Contact forces on a line: energy bounds for AAABC with masses 2 : 1 : 3

Particles on a continuous line, at zero total momentum, have H = Σpᵢ²/2mᵢ − Σgᵢⱼ δ(xᵢ − xⱼ), with ħ = 1, masses m_A = 2, m_B = 1 and m_C = 3, and couplings g_AA = −1, g_AB = 4, g_AC = 1 and g_BC = 1. Like particles are bosons. Bound the bottom E of the spectrum of AAABC, and test its stability.

Bounds given as decimals are rounded outwards (lower ones down, upper ones up), and decimal values of ε down. Percentages come from the printed numbers.

Pairs. If the kinetic energy is shared out as Σaᵢⱼpᵢⱼ², with pᵢⱼ conjugate to xᵢ − xⱼ, each attractive pair contributes at least −g²/4a. With μ the reduced mass, the naive a = 1/(8μ) drops the pairs' overall motion, and Hall and Post's a = (mᵢ + mⱼ)/(2μΣm) does not. Their optimized version also mixes spectators' momenta into each pᵢⱼ (particles are numbered alphabetically). Percentages are gaps to the best upper bound, relative to its size.
The attractive pairs AB, AC and BC get a = (3/16, 5/48, 1/6) and E ≥ 3 × (−64/3) + 3 × (−12/5) − 3/2 = −727/10 (284%), or a = (9/40, 5/24, 4/15) and E ≥ 3 × (−160/9) + 3 × (−6/5) − 15/16 ≥ −57.88 (206%). With p₁₄ = (p₁ − p₄)/2 − (15/122)(p₂ + p₃) − (1/61)p₅, p₁₅ = (p₁ − p₅)/2 − (1/36)(p₂ + p₃) + (1/16)p₄ and p₄₅ = (p₄ − p₅)/2 + (11/140)(p₁ + p₂ + p₃), the shares can be a = (0.5396, 0.1453, 0.1500), rounded down, and E ≥ −29.07 (53%).

Orderings. Cut space into the orderings of the particles, and split each contact's g into shares y and y′ for the two orderings that meet there. In one ordering, give the particles numbers u that step up by y from left to right. Completing the squares |∂ᵢΨ + 2mᵢuᵢΨ|², with Σmu shifted to 0, absorbs those shares and leaves the energy ε = −2[Σmu² − (Σmu)²/Σm], so E ≥ min ε. One choice is y = g/2. Another is Barta's, 2mᵢuᵢ = −∂ᵢ ln ψ for ψ = exp(−Σκᵢⱼ|xᵢ − xⱼ|) with κ = μg, and then ε is ψ's local energy. Mirror images are counted together.
Here κ = −1 (AA), 8/3 (AB), 6/5 (AC) and 3/4 (BC).
ordering | ε for y = g/2 | 2mu from ψ | its ε
AAABC | −77/4 | −28/15, −58/15, −88/15, 29/4, 87/20 | −42.65
AAACB | −49/20 | −28/15, −58/15, −88/15, 57/20, 35/4 | −52.85
AABAC | −1489/20 | −28/15, −58/15, 23/12, −8/15, 87/20 | −9.68
AABCA | −561/20 | −28/15, −58/15, 23/12, 39/20, 28/15 | −7.96
AACAB | −53/4 | −28/15, −58/15, 9/20, −52/15, 35/4 | −45.93
AACBA | −449/20 | −28/15, −58/15, 9/20, 41/12, 28/15 | −11.36
ABAAC | −244/5 | −28/15, −41/12, 22/15, −8/15, 87/20 | −10.48
ABACA | −1381/20 | −28/15, −41/12, 22/15, 39/20, 28/15 | −8.76
ACAAB | −46/5 | −28/15, −39/20, −22/15, −52/15, 35/4 | −43.33
BAAAC | −121/20 | −35/4, 52/15, 22/15, −8/15, 87/20 | −45.05
Halving is limited by AABAC, where u = (0, −1/2, 3/2, 7/2, 4) and E ≥ −2[301/4 − (39/2)²/10] = −1489/20 (293%). Barta's choice is limited by AAACB, and gives E ≥ −52.85 (179%).

Best shares. Maximizing min ε, with y + y′ ≥ g at each contact, is a convex problem, whose solution is rounded here. The last column compares its multipliers with the orderings' probabilities in the best one-term trial state, each rounded so that they add up to 1.
ordering | y | ε | probability
AAABC | −0.5, −0.5, 3.49, −1.55 | −21.64 | 0.095 / 0.060
AAACB | −0.5, −0.5, 1.3, 2.55 | −21.68 | 0.074 / 0.043
AABAC | −0.5, 1.78, 0.51, 0.2 | −21.53 | 0.090 / 0.113
AABCA | −0.5, 2.17, −0.2, 0.8 | −21.65 | 0.104 / 0.142
AACAB | −0.5, 0.75, −0.3, 3.37 | −21.67 | 0.109 / 0.071
AACBA | −0.5, 1.07, 1.2, 0.63 | −21.66 | 0.098 / 0.125
ABAAC | 0.27, 2.22, −0.5, 0.46 | −21.83 | 0.095 / 0.126
ABACA | 0.42, 1.83, −0.07, 0.54 | −21.59 | 0.109 / 0.159
ACAAB | 0.32, 0.25, −0.5, 3.58 | −21.65 | 0.120 / 0.090
BAAAC | 3.73, −0.5, −0.5, 0.68 | −21.62 | 0.106 / 0.071
So E ≥ −21.83, and with six decimals in y, E ≥ −21.65 (14%, 0.1 s).

Upper bounds. The state exp(−Σ c × gap between neighbours) is continuous if each rate c depends only on the two groups that the gap separates, and an ordering then has weight Π1/c, as does its mirror image.
Barta's ψ has c = 28/15 (A|AABC), 35/4 (B|AAAC), 87/20 (C|AAAB), 86/15 (AA|ABC), 317/60 (AB|AAC), 229/60 (AC|AAB) and 58/5 (BC|AAA), and the weighted mean of its unrounded ε gives E ≤ −15.00. Rates (3.9, 6.9, 4.9, 7.5, 6.7, 5.9, 11) give −18.51, and a sum of six such terms gives −18.94 (3.6 s).

Result. The same method bounds the fragments, whose energies are the break-up thresholds. For the whole cluster, −21.65 ≤ E ≤ −18.94. The thresholds obey E(AAAB) ≥ −16.59, E(AABC) ≥ −14.76, E(AAB) + E(AC) ≥ −11.69 and E(ABC) + E(AA) ≥ −7.37, and the rest are no lower than the last, so AAABC is stable by at least 2.3.